Randomly cut springs in a harmonic trellis lattice: the zero-point energy

Atoms of mass 1 on the infinite trellis lattice (the 3.3.3.4.4 tiling, of ladders joined by zigzag bonds) have one displacement x each. A site has 2 leg bonds, 1 rung bond and 2 zigzag bonds. A bond costs ½K(x_i − x_j)², with K = 4 (leg), 4 (rung) and 1 (zigzag). Independently, with probability 1/5, each bond is removed.
Bound the quantum ground-state energy per atom, e, with ħ = 1.

Bounds and ranges, including those in percent, are rounded outwards (lower ends down, upper ends up). Gaps and other percentages come from the printed bounds.

Let ξ = 1 or 0 be the factor on a bond's stiffness, so that ξ_k = ⟨ξᵏ⟩ = 0.8 for every k ≥ 1. With D the force-constant matrix in mass-weighted coordinates, e = ½ tr √D per atom. This is 1.78917 to 1.78923 if every ξ = 1, and 0 if every ξ = 0. It is jointly concave in the ξ's and, as a trace norm, jointly convex in their square roots. By Jensen's inequality, the uniform crystal with ξ = 0.8 gives e ≤ 1.601, and that with ξ = 0.64 = ⟨√ξ⟩² gives e ≥ 1.431. The latter is also the energy of two pure domains, up to rounding.

At most μ₀ = 1 mode per atom can have ω > 0. The moments μ_k = tr Dᵏ per atom are sums over closed walks on the springs. Staying on one has the weight K(1/m_i + 1/m_j), and stepping to another at the same atom ±K/m. Using one bond j times brings a factor ξ_j:
μ₁ = 14ξ₁ = 11.2
μ₂ = 100ξ₂ + 146ξ₁² = 173.44
μ₃ = 776ξ₃ + 3036ξ₁ξ₂ + 1008ξ₁³ = 3079.936
μ₄ = 6160ξ₄ + 31136ξ₁ξ₃ + 15570ξ₂² + 43972ξ₁²ξ₂ + 4416ξ₁⁴ = 59142.2976
μ₅ = 49184ξ₅ + 308240ξ₁ξ₄ + 331300ξ₂ξ₃ + 579860ξ₁²ξ₃ + 558020ξ₁ξ₂² + 383040ξ₁³ξ₂ + 23320ξ₁⁵ = 1195782.0416

Now 2e sums ω over the modes, and μ_k sums ω²ᵏ. By Hölder's inequality, e ≤ ½√(μ₀μ₁) ≤ 1.6734 and e ≥ ½√(μ₁³/μ₂) ≥ 1.4230. Polynomials that are nonnegative for ω ≥ 0 and have no odd power beyond ω, summed over the modes, do better:
(ω − 2)²(ω − 4)²(ω² + 12ω + 44) = ω⁶ − 48ω⁴ + 1200ω² − 3456ω + 2816 ≥ 0, so 6912e ≤ 2816μ₀ + 1200μ₁ − 48μ₂ + μ₃, or e ≤ 1.5930.
ω(ω − 3)²(ω − 5)²(79ω³ + 1264ω² + 7201ω + 15360) = 79ω⁸ − 5597ω⁶ + 145549ω⁴ − 2066175ω² + 3456000ω ≥ 0, so 6912000e ≥ 2066175μ₁ − 145549μ₂ + 5597μ₃ − 79μ₄, or e ≥ 1.5137.

Such polynomials with n double roots need the moments up to μ_2n, and the best roots are Gauss nodes. The moments are exact, from an expansion in the fluctuations of ξ with the listed number of terms.
n | μ_2n/μ_(2n−1) | terms | e ≥ | e ≤ | gap/upper bound | seconds from n − 1 to n
2 | 19.2 | 160 | 1.522 | 1.588 | 4.2% | 0.003
3 | 21.0 | 1443 | 1.5494 | 1.5744 | 1.6% | 0.006
4 | 22.0 | 12254 | 1.5585 | 1.5708 | 0.78% | 0.04
5 | 22.6 | 100696 | 1.5623 | 1.5694 | 0.45% | 0.4
6 | 23.0 | 811386 | 1.5644 | 1.5687 | 0.27% | 4
In all, 1.5644 ≤ e ≤ 1.5687.

The random mixture lies 9.2% to 9.6% above two pure domains. At other probabilities, with n = 5:
probability | μ₁ | μ₂ | e ≥ | e ≤ | excess over domains
0.1 | 12.6 | 208.26 | 1.6781 | 1.6837 | 4.2% to 4.6%
0.25 | 10.5 | 157.125 | 1.5007 | 1.5090 | 11.8% to 12.5%
0.5 | 7 | 86.5 | 1.1392 | 1.1621 | 27.3% to 30.0%
0.75 | 3.5 | 34.125 | 0.6462 | 0.6568 | 44.4% to 46.9%
0.9 | 1.4 | 11.46 | 0.27441 | 0.27532 | 53.3% to 53.9%